Seven quantum particles joined as a network of 11 bonds: bounds from springs

Seven distinguishable particles of mass 1 move in the two-dimensional continuum at zero total momentum. They are bonded along 12, 14, 15, 17, 23, 24, 25, 34, 35, 36, 45, and H = Σpᵢ²/2mᵢ + Σ_bonds v(r), with ħ = 1. Bound the ground-state energy E for v = −1/√r and v = r.

Bounds are rounded outwards (lower ones down, upper ones up), and the constants in their formulas in the safe direction. Percentages come from the printed numbers.

If the kinetic energy is at least Σap², with each p conjugate to its bond, then E is at least the sum of the lowest levels e(a) of ap² + v. The naive split divides each particle's 1/2m equally among its bonds. Any springs kr²/2 on the bonds give a split that wastes nothing: if their ground state has ⟨r²⟩ = D on a bond, then a = kD²/2 and p = Σₗ⟨rₗ·r⟩pₗ/⟨r²⟩ (optimized Hall–Post). In the tables D, a and e are rounded down in turn, and sums count each bond of a row. For k = 1 the normal modes' z = ω² solve (z − 5)²(z² − 5z + 3)(z² − 7z + 7) = 0, and are 0.697, 1.21, 4.30, 5, 5, 5.79, so Σω = ΣD ≈ 10.89.
bonds | naive a | D | a
12, 14, 15, 23, 34, 35 | 1/8 + 1/8 = 1/4 | 0.93269 | 0.43495
17, 36 | 1/8 + 1/2 = 5/8 | 1.30395 | 0.85014
24, 25, 45 | 1/8 + 1/8 = 1/4 | 0.89442 | 0.39999

For v = −1/√r, scaling gives e(a) ≥ −0.645655/a^(1/3). The best springs obey k ∝ 1/D^(5/4), solved by iteration (0.05 s) and rounded.
bond | naive e | e at k = 1 | tuned k | D | a | e
12 (×6) | −1.0250 | −0.8522 | 0.91 | 0.9822 | 0.4389 | −0.8496
17 (×2) | −0.7552 | −0.6816 | 0.34 | 2.1529 | 0.7879 | −0.6991
24 (×3) | −1.0250 | −0.8763 | 1 | 0.9109 | 0.4148 | −0.8658
Summing over bonds gives E ≥ −10.7354 (naive), −9.1053 (k = 1) and −9.0932 (tuned k). Parabolas α + 0.215 kr²/2 that touch v lie above it, so envelope theory gives Σα + Σω ≤ −11.0861 + 9.5600 × √0.215, and E ≤ −6.6533. A Gaussian with variances sD has ⟨H⟩ ≤ 2.3900/s − 11.076/s^(1/4), so E ≤ −8.7247 at s = 0.822. Write it as exp(−ρ²/4s). Any function of this hyperradius ρ sees at most −0.79667∇² − 20.062/√ρ in 12 dimensions, the operator that reproduces those terms, so E ≤ −8.7956.
Thus −9.0932 ≤ E ≤ −8.7956. Relative to the best upper bound, the three splits fall short by 22%, 3.5% and 3.4%, and the envelope misses by 24%. Tuning the springs closes 4% of the gap left at k = 1.

For v = r, scaling gives e(a) ≥ 1.73721 a^(1/3). The best springs obey k ∝ 1/√D, solved by iteration (0.05 s) and rounded.
bond | naive e | e at k = 1 | tuned k | D | a | e
12 (×6) | 1.094 | 1.31623 | 0.97 | 0.94762 | 0.43552 | 1.31680
17 (×2) | 1.485 | 1.64569 | 0.78 | 1.46447 | 0.83642 | 1.63679
24 (×3) | 1.094 | 1.27997 | 1 | 0.89984 | 0.40485 | 1.28513
Summing over bonds gives E ≥ 12.816 (naive), 15.02867 (k = 1) and 15.02977 (tuned k). Parabolas α + 1.08 kr²/2 that touch v lie above it, so envelope theory gives Σα + Σω ≤ 5.440 + 10.500 × √1.08, and E ≤ 16.352. A Gaussian with variances sD has ⟨H⟩ ≤ 2.6249/s + 13.921 √s, so E ≤ 15.087 at s = 0.522. Functions of its hyperradius see at most −0.87497∇² + 4.1032 ρ in 12 dimensions, so E ≤ 15.073.
Thus 15.02977 ≤ E ≤ 15.073. Relative to the best upper bound, the three splits fall short by 15%, 0.29% and 0.29%, and the envelope misses by 8.5%. Tuning the springs closes 2% of the gap left at k = 1.